A four-state model of the spatial extent of disulfane, bounded by hand

Disulfane, HSSH, is a chain H–S–S–H with dihedral angle τ (0° is cis), with its middle bond along z. It has S–H = 1.36 Å, S–S = 2.10 Å, ∠HSS = 98° and τ = 90°. Take the Coulomb Hamiltonian Ĥ of 10 electrons (24 more are frozen) in 8 orbitals: 7a² 7b² 8a² 8b² 9a² of Hartree–Fock (RHF) in cc-pVDZ, and the 3 virtual combinations closest to the STO-3G space. A is the spatial extent, Σr² over the 10 active electrons, about the centre of nuclear charge (in a₀²).

Keep only the RHF determinant Φ and the normalized parts 8a² → 9b² of ĤΦ, 7a → 10a of AΦ and 7a 7b → 10a 10b of ĤΦ. In that order, rounding defines a finite model. With rows separated by semicolons, the energy above Φ's, in 0.01 Eh, is
H = [0, 8, 0, 9; 8, 82, 0, 0; 0, 0, 74, 3; 9, 0, 3, 161],
and A = 95.683 + 0.1B, with
B = [0, 0, 41, 0; 0, −60, 0, 0; 41, 0, 21, 21; 0, 0, 21, 35].
Enclose ⟨B⟩ in the lowest eigenvector ψ of H, whose eigenvalue is E₀. Bounds are rounded outwards.

The bounds on s² and 2sΔ, and the second proof's energy U, are rounded up before they are used. Widths and the percentage come from the printed numbers.

Without its first row and column, H has Gershgorin discs that start at 82, 74 − 3 = 71 and 161 − 3 = 158. By interlacing, its second eigenvalue is at least β = 71. The discs of B give −60 ≤ B ≤ 83. A trial vector with mean energy U and variance σ² is within an angle of ψ whose sine s obeys s² ≤ σ²/(σ² + (β − U)²). If B has mean b and variance Δ² in it, splitting ψ along and across it gives b − 2sΔ − s²(b + 60) ≤ ⟨B⟩ ≤ b + 2sΔ + s²(83 − b).

Φ itself has U = b = 0, σ² = 8² + 9² = 145 and Δ² = 41² = 1681. So s² ≤ 145/(145 + 71²) ≈ 0.0280, 2sΔ ≤ 13.8, and ⟨B⟩ lies in [−16, 17].

First-order perturbation theory gives (1, −8/82, 0/74, −9/161), and 20 times that rounds to v = (20, −2, 0, −1). Then v·v = 405, Hv = (−25, −4, −3, 19) and Bv = (0, 120, 799, −35), so U = −511/405 ≈ −1.261728, σ² = 1011/405 − U² ≈ 0.90434, b = −205/405 ≈ −0.506 and Δ² = 654026/405 − b² ≈ 1615. So s² ≤ 0.90434/(0.90434 + 72.262²) ≈ 0.000174, 2sΔ ≤ 1.07, and ⟨B⟩ lies in [−1.6, 0.6].

Correcting each entry but the first by its residual over H_ii − U gives (20, −2 + 6.5/83.3, 3/75.3, −1 − 17.7/162.3), and 5 times that rounds to v = (100, −10, 0, −6). Then v·v = 10136, Hv = (−134, −20, −18, −66) and Bv = (0, 600, 3974, −210), so U = −12804/10136 ≈ −1.263220, σ² = 23036/10136 − U² ≈ 0.67697, b = −4740/10136 ≈ −0.468 and Δ² = 16196776/10136 − b² ≈ 1598. So s² ≤ 0.67697/(0.67697 + 72.263²) ≈ 0.000130, 2sΔ ≤ 0.912, and ⟨B⟩ lies in [−1.4, 0.5].

A second proof needs no gap. If H + λB − L is positive, its mean in ψ gives λ⟨B⟩ ≥ L − E₀ ≥ L − U, with U = −1.2632 from the last v. Each L is just under the lowest eigenvalue of H + λB, found numerically, at the best of 12 round λ of each sign. For λ = 0.02 and L = −1.282 that matrix is [1.282, 8, 0.82, 9; 8, 82.082, 0, 0; 0.82, 0, 75.702, 3.42; 9, 0, 3.42, 162.982]. Eliminating from the last row up, exactly but shown rounded, leaves [0.78501, 8, 0.63114; 8, 82.082, 0; 0.63114, 0, 75.63024], then [0.77975, 8; 8, 82.082], and finally 0.77975 − 8²/82.082 ≈ 4×10⁻⁵. All pivots are positive, so ⟨B⟩ ≥ (−1.282 + 1.2632)/0.02 = −0.94.

For λ = −0.02 and L = −1.2715 that matrix is [1.2715, 8, −0.82, 9; 8, 84.4715, 0, 0; −0.82, 0, 74.8515, 2.58; 9, 0, 2.58, 161.5715]. Eliminating from the last row up, exactly but shown rounded, leaves [0.77017, 8, −0.96371; 8, 84.4715, 0; −0.96371, 0, 74.8103], then [0.75776, 8; 8, 84.4715], and finally 0.75776 − 8²/84.4715 ≈ 0.0001. All pivots are positive, so ⟨B⟩ ≤ (−1.2715 + 1.2632)/(−0.02) = 0.415.

The second proof's interval is 1.4 times narrower than the first proof's best. Together they put ⟨B⟩ in [−0.94, 0.415], and this model's ⟨A⟩ in [95.589, 95.7245] a₀². Diagonalization (uncertified) gives E₀ = −1.2681, a second eigenvalue of 73.9 against β = 71, and ⟨B⟩ = −0.266, of whose size the width is 509%. With all ¹A states of these orbitals, ⟨A⟩ would be 95.77; the bounds cover neither the truncation nor the rounding.